Cutting a seven-site cluster with 11 bonds into fragments: lower bounds in the attractive Hubbard model

The seven sites have one orbital each, and the 11 bonds are 1–2–3–4–5–6, 1–3, 1–4, 2–5, 2–6, 3–7 and 4–6. The Hamiltonian is H = −t Σ hᵢⱼ + U Σ nᵢ↑nᵢ↓, where hᵢⱼ = Σσ (c†ᵢσ cⱼσ + h.c.) hops along a bond. Here t = −1 and U = −2, so energies are in units of |t|.

We bound E₀, the lowest energy of this finite lattice model with five electrons, using interacting pieces of at most six sites.

Bounds are rounded outwards (lower ones down, upper ones up, after a tiny safety margin that can shift even round values). Gaps and percentages come from the printed numbers.

From above, the best determinant found gives −10.381 and a Lanczos vector of spin 1/2 over 735 determinants gives E₀ ≤ −10.639, with a hopping energy of −8.23. For a lower bound, put xᵢ = nᵢ − 1 and qᵢ = xᵢ²/2. Since Σxᵢ = −2, the on-site terms equal −2Σqᵢ + 2, and any multiple μ(Σxᵢ + 2) can be subtracted. If H is cut into pieces, E₀ is at least the sum of their lowest eigenvalues, each taken over all electron numbers N and spins S (Anderson's bound).

Start with the bonds. Each term is shared equally among those of the 11 pieces that contain it. Here μ = −2.4, which leaves a constant of 6.8. Like pieces share a row.

piece | how many | N, S | energy ≥
h₁₂ − (2/3)q₁ − 0.5q₂ + 0.8x₁ + 0.6x₂ | 7 | 2, 0 | −2.326
h₂₃ − 0.5(q₂ + q₃) + 0.6(x₂ + x₃) | 2 | 2, 0 | −2.266
h₃₇ − 0.5q₃ − 2q₇ + 0.6x₃ + 2.4x₇ | 1 | 0, 0 | −4.251
h₅₆ − (2/3)(q₅ + q₆) + 0.8(x₅ + x₆) | 1 | 2, 0 | −2.361

So E₀ ≥ 6.8 − 7×2.326 − 2×2.266 − 4.251 − 2.361 = −20.626. The pieces' ground states disagree: ⟨q₃⟩ is 0.281 in {2, 3} but 0.500 in {3, 7} (the symmetry-averaged trial state has 0.310). Moving a little of a term to the piece where it contributes the higher energy raises the sum.

The next table tunes the shares, then adds a free-electron piece that spans the whole graph (its minimum is −Σ|one-electron levels|), and then lets overlapping pieces trade terms Sᵢ·Sⱼ, xᵢxⱼ and longer hops that cancel in the sum. Each entry has its own tuned μ. A piece that lies inside a larger one is dropped. A linking piece is a bond that those rings miss, with its neighbours if that makes at most six.

pieces | how many | sites in each | equal | tuned | free piece | trades | gap/hopping energy | seconds
bonds | 11 | 2 | −20.53 | −19.72 | −12.91 | −12.91 | 28% | 0.5
stars (a site and its neighbours) | 4 | 4–5 | −12.88 | −11.99 | −11.58 | −11.48 | 10% | 1.7
connected triples | 19 | 3 | −17.41 | −13.42 | −12.07 | −11.96 | 16% | 1.5
connected sets of four | 21 | 4 | −14.86 | −12.18 | −11.71 | −11.58 | 11% | 2.8
fused triangles and squares (joined in pairs where they share two or more sites) with linking pieces | 2 | 5–6 | −11.68 | −11.28 | −11.28 | −11.22 | 7.1% | 3.0

For the fused triangles and squares with linking pieces, the three steps remove 38%, 0% and 6% of the equal shares' gap.

Here is a whole certificate on the fused triangles and squares with linking pieces, with the shares from the column “trades” rounded. Here μ = −0.74, which leaves a constant of 3.48. A piece's slack is its mean in the trial state less its bound.

piece | copies | N, S | energy ≥ | slack
0.65(h₁₂ + h₁₄) + 0.39h₁₃ − 0.01(h₁₅ + h₁₆) + 0.51(h₂₃ + h₃₄) − 0.03h₂₄ + 0.93(h₂₅ + h₂₆ + h₄₅ + h₄₆) + 0.08(h₃₅ + h₃₆) + h₅₆ − 1.01q₁ − 2.03(q₂ + q₄) + 0.05q₃ − 2(q₅ + q₆) + 0.34(x₁ + x₃) + 0.54(x₂ + x₄) + 0.74(x₅ + x₆) + 0.02(x₁x₂ + x₁x₄) + 0.07x₁x₃ + 0.05(x₂x₃ + x₃x₄) − 0.02x₂x₄ + 0.31(S₁·S₂ + S₁·S₄ + S₂·S₄) − 0.38S₁·S₃ − 0.12(S₂·S₃ + S₃·S₄) | 1 | 5, 1/2 | −9.177 | 0.535
0.34(h₁₂ + h₁₄) + 0.61h₁₃ + 0.01h₁₇ + 0.37(h₂₃ + h₃₄) + 0.09h₂₄ + 0.08(h₂₇ + h₄₇) + 0.91h₃₇ − 0.99q₁ + 0.03(q₂ + q₄) − 2.05q₃ − 2q₇ + 0.39x₁ + 0.26(x₂ + x₄) + 0.59x₃ + 0.74x₇ − 0.02(x₁x₂ + x₁x₄) − 0.07x₁x₃ − 0.05(x₂x₃ + x₃x₄) + 0.02x₂x₄ − 0.31(S₁·S₂ + S₁·S₄ + S₂·S₄) + 0.38S₁·S₃ + 0.12(S₂·S₃ + S₃·S₄) | 1 | 4, 0 | −4.936 | 0.019
0.01(h₁₂ + h₁₄ + h₁₅ + h₁₆) − 0.01h₁₇ + 0.12(h₂₃ + h₃₄) − 0.06h₂₄ + 0.07(h₂₅ + h₂₆ + h₄₅ + h₄₆) − 0.08(h₂₇ + h₃₅ + h₃₆ + h₄₇) + 0.09h₃₇ + 0.01x₁ − 0.06(x₂ + x₄) − 0.19x₃ | 1 | free | −0.591 | 0.030

So E₀ ≥ 3.48 − 9.177 − 4.936 − 0.591 = −11.224. The slacks add up to 0.584, which is this certificate's gap up to rounding, and 92% of that lies in the piece on {1, 2, 3, 4, 5, 6}. The best entry in the table of all the cuts gives −11.22 ≤ E₀ ≤ −10.639.